Ranking 4 shapes of H₈⁷⁺

Shape I: Sites 1–8 are fixed at (0,1,0), (1,0,0), (1,1,0), (1,1,1), (2,1,0), (2,1,1), (2,2,1) and (3,1,1), in units of 1.1.
Shape II: Sites 1–8 are fixed at (0,0,1), (0,1,1), (0,2,1), (1,0,1), (1,1,0), (1,1,1), (1,2,1) and (2,1,1), in units of 1.1.
Shape III: Sites 1–8 are fixed at (0,0,0), (0,1,0), (0,1,1), (1,0,0), (1,0,1), (1,1,1), (1,2,1) and (2,1,1), in units of 1.1.
Shape IV: Sites 1–8 are fixed at (0,0,1), (0,1,1), (1,0,1), (1,1,0), (1,1,1), (1,1,2), (1,2,1) and (2,1,1), in units of 1.1.
Each site holds a proton. An electron in ℝ³ has H = −½Δ − Σ Zᵢ/rᵢ in atomic units, Zᵢ being the 8 charges and rᵢ its distances to them. How do I, II, III and IV rank by the ground energy E, and by E + U with the nuclear repulsion U?

Bounds are rounded outwards (lower ones down, upper ones up). Differences and the percentage come from the printed bounds.

First, each one's point group, its repulsion, and the upper bound from an atomic orbital exp(−Zᵢrᵢ) on the best site:
I (Ci): U = 8/1.1 + 10/√2.42 + 2/√3.63 + 2/2.2 + 2/√6.05 + 3/√7.26 + 1/√12.1 is in [17.8737, 17.8738]. Site 3 feels the potential 4/1.1 + 1/1.56 + 1/1.91 + 1/2.46 ≈ 5.21, and gives E ≤ −4.74.
II (Cs): U = 9/1.1 + 10/√2.42 + 2/√3.63 + 3/2.2 + 4/√6.05 is in [18.6496, 18.6497]. Site 6 feels the potential 5/1.1 + 2/1.56 ≈ 5.83, and gives E ≤ −5.12.
III (Cs): U = 8/1.1 + 9/√2.42 + 5/√3.63 + 2/2.2 + 2/√6.05 + 2/√7.26 is in [18.1469, 18.1470]. Site 6 feels the potential 4/1.1 + 2/1.56 + 1/1.91 ≈ 5.44, and gives E ≤ −4.92.
IV (C₂v): U = 8/1.1 + 13/√2.42 + 2/√3.63 + 3/2.2 + 2/√6.05 is in [18.8559, 18.8560]. Site 5 feels the potential 6/1.1 + 1/1.56 ≈ 6.10, and gives E ≤ −5.25.

By Lieb's monotonicity theorem, E can't fall if none of the 28 distances shrinks. No matching of equal nuclei does that for any two of I, II, III and IV.

Write E = −k²/2. Relative to −½Δ + k²/2, each k/rᵢ has the eigenvalue 1/n on the nth shell of Sturmians (hydrogen orbitals with exponent k) about its site. Raising these to 1/(N+1) past shell N can only strengthen the attraction, and dropping them only weaken it, so finite matrices enclose E (Birman–Schwinger). The table has these enclosures, and how many of the 6 pairs they order.
N | I | II | III | IV | by E | by E+U | time
2 | [−6.70, −3.84] | [−6.77, −4.00] | [−6.65, −3.86] | [−6.81, −4.10] | 0 | 0 | 50 ms
4 | [−5.90, −5.53] | [−6.09, −5.86] | [−5.91, −5.64] | [−6.21, −6.03] | 2 | 4 | 90 ms
6 | [−5.855, −5.810] | [−6.062, −6.033] | [−5.874, −5.841] | [−6.183, −6.158] | 5 | 6 | 0.3 s
9 | [−5.847, −5.835] | [−6.0542, −6.0450] | [−5.8666, −5.8571] | [−6.1760, −6.1674] | 6 | 6 | 2.7 s

With the best bounds above, the differences in E are II − IV in [0.113, 0.131], III − II in [0.178, 0.198] and I − III in [0.010, 0.032]. So IV < II < III < I. The widest enclosure is 3.7% of the least difference between IV and I, 0.3204. The differences in E + U are III − I in [0.241, 0.264], II − III in [0.305, 0.325] and IV − II in [0.075, 0.094]. So I < III < II < IV.